Bose–Hubbard model on the diamond lattice at fixed chemical potential: moment bootstrap

Each site of the infinite diamond lattice holds any number of bosons, n = b†b. A site has 4 neighbours.
H = −Σ_⟨ij⟩ (b_i†b_j + h.c.) + 2 Σ n_i(n_i − 1) − 2 Σ n_i.
Bound e, the lowest energy per site over all particle numbers.

Bounds and proved ranges are rounded outwards (lower ends down, upper ends up). Gaps come from the rounded bounds.

For a first lower bound, dropping (b_i − b_j)†(b_i − b_j) ≥ 0 from every bond leaves 2n(n − 1) − 6n on each site. For n = 0, 1, 2, … this convex function starts 0, −6, −8, −6, 0, so e ≥ −8.

Trial states give the upper bounds −5.614 from a mean-field product with ⟨n⟩ = 1.76 and |⟨b⟩| = 1.27; −5.646 from a product of clusters of 4 sites.

The bootstrap works with the moments of a large periodic lattice's ground state, which stays a ground state when averaged over the space group, complex conjugation and the global phase. Let 1 be a neighbour of site 0, and average over the choices. Then
e = −2⟨n⟩ + 2⟨b†²b²⟩ − 4⟨b₀†b₁⟩.
Minimizing this under constraints that the ground state obeys gives a lower bound. For any operators O, the matrix ⟨O†O′⟩ is positive (positivity), and ⟨[H, O]⟩ = 0 (stationarity). As no O can lower the energy, the matrix G(O, O′) = ½⟨O†[H, O′] + O′†[H, O]⟩ is positive too (stability). For example,
G(b, b) = 2⟨n⟩ − 4⟨b†²b²⟩ + 4⟨b₀†b₁⟩
G(b†, b†) = −2 + 6⟨n⟩ + 4⟨b†²b²⟩ − 4⟨b₀†b₁⟩
G(n, n) = 4⟨b₀†b₁⟩
G(b², b²) = −8⟨b†³b³⟩ + 8⟨b₀†²b₀b₁⟩
G(b†b², b†b²) = −2⟨b†²b²⟩ − 10⟨b†³b³⟩ − 4⟨b†⁴b⁴⟩ + 8⟨b₀†²b₀b₁⟩ + 4⟨b₀†³b₀²b₁⟩
G(b†², b†²) = 48⟨n⟩ + 48⟨b†²b²⟩ + 8⟨b†³b³⟩ − 16⟨b₀†b₁⟩ − 8⟨b₀†²b₀b₁⟩
G(b, b†b²) = −2⟨b†²b²⟩ − 4⟨b†³b³⟩ + 4⟨b₀†²b₀b₁⟩

The first rung is positivity for the operators 1, b₀², b₀³, and b, b† and n on site 0 and its 4 neighbours. Later rungs add stationarity and stability, which grow with the moments in use, and these groups of operators with their adjoints (not counting any that the first rung has):
hops (8 operators): b_i†b_j, n_j on bonds at site 0
far (24 operators): b within two steps
two-step (36 operators): b_i†b_k for two-step paths that contain site 0
cubics (42 operators): b_i, n_i b_i, n_i b_j, b_i†b_j² on the hops' bonds
pairs (17 operators): b_i², b_i b_j there
quartics (25 operators): b_i†²b_i², b_i†²b_i b_j, n_i n_j there
integers: ⟨O†(n₀ − m)(n₀ − m − 1)O′⟩ is positive, for m = 0…3 and O of degree 2 or less
Each dual certificate is checked in interval arithmetic. Its residual is controlled by a priori bounds ⟨b†ᵏbᵏ⟩ ≤ 2.5, 3.8, 4.9, 7.8, … for k = 1, 2, …, which follow from G(bᵏ, bᵏ) ≥ 0.

Each row keeps the earlier constraints. Where there was a choice, the first column shows the gap that each candidate would leave, and the best was taken. Gaps to −5.646 are relative to the size of the best trial state's hopping energy, which is 6.43.
gap if added | added | moments | largest matrix | e ≥ | gap | seconds (other candidates excluded)
– | first rung | 7 | 6 | −8.001 | 37% | 0.03
– | stationarity and stability | 11 | 6 | −8.001 | 37% | 0.03
hops 8.1%, far 37%, two-step 17%, cubics 13%, pairs 37%, quartics 29%, integers 37% | hops | 32 | 14 | −6.168 | 8.1% | 0.05
far 8.1%, two-step 5.8%, cubics 5.7%, pairs 6.7%, quartics 5.4%, integers 8.1% | quartics | 73 | 39 | −5.991 | 5.4% | 0.1
far 5.3%, two-step 3.6%, cubics 4.8%, pairs 5.4%, integers 5.1% | two-step | 129 | 75 | −5.877 | 3.6% | 0.3
far 3.2%, cubics 3.3%, pairs 3.5%, integers 3.6% | far | 138 | 75 | −5.851 | 3.2% | 0.3
cubics 2.6%, pairs 3.2%, integers 3.2% | cubics | 245 | 75 | −5.814 | 2.6% | 0.7
pairs 2.6%, integers 2.6% | integers | 251 | 75 | −5.813 | 2.6% | 0.8
– | pairs | 251 | 75 | −5.813 | 2.6% | 1
The last rung has 28 stationarity equations. Its gap is 5.7%* without quartics, 4.5% without stability, 3.3% without two-step, 3.3% without far, 3.2% without cubics, 3.0% without hops, 2.7% without stationarity and still 2.6% without integers or without pairs. An asterisk means that the solver stalled short of the optimum, and the entry is the best that was certified with those constraints or some of them.

Some optimal moments of the first and last rungs follow. They are uncertified, and quantities at an optimum use their unrounded values. Extremizing a moment on the last rung, with the energy held below the best trial state's, proves a range for it. A dash marks a first-rung moment that isn't in e.
moment | first rung | last rung | proved range
⟨n⟩ | 2.00 | 1.79 | 1.68 to 1.87
⟨b†²b²⟩ | 2.00 | 2.18 | 1.89 to 2.37
⟨b₀†b₁⟩ | 2.00 | 1.65 | 1.51 to 1.71
⟨n₀n₁⟩ | – | 3.10 | 2.74 to 3.34
⟨b†³b³⟩ | – | 1.68 | 1.30 to 1.91
At the last optimum, G(b, b†b²)² ≤ G(b, b) G(b†b², b†b²) reads 1.40² ≤ 1.45 × 4.24. The density is strictly between 1 and 2, which excludes a Mott insulator of integer filling. In all, −5.813 ≤ e ≤ −5.646. Fitted to the last rung's moments, the operator A ≈ b₀ + 0.4n₀b₀ − 0.41 Σ_j b_j + 0.035n₀ Σ_j b_j − 0.034 Σ_j n_j b_j has ⟨A†A⟩ = 0.0019 before rounding, against 1.8 for its first term alone, so its square is a nearly tight constraint.

With stationarity, stability, hops, quartics and two-step added, at other chemical potentials:
coefficient of Σ n | e ≥ | trial state's e | ⟨n⟩
0 | −2.82 | −2.63 | 0.96 to 1.39
−1 | −4.22 | −4.00 | 1.23 to 1.66
−3 | −7.81 | −7.55 | 1.77 to 2.19
−4 | −10.00 | −9.72 | 2.03 to 2.46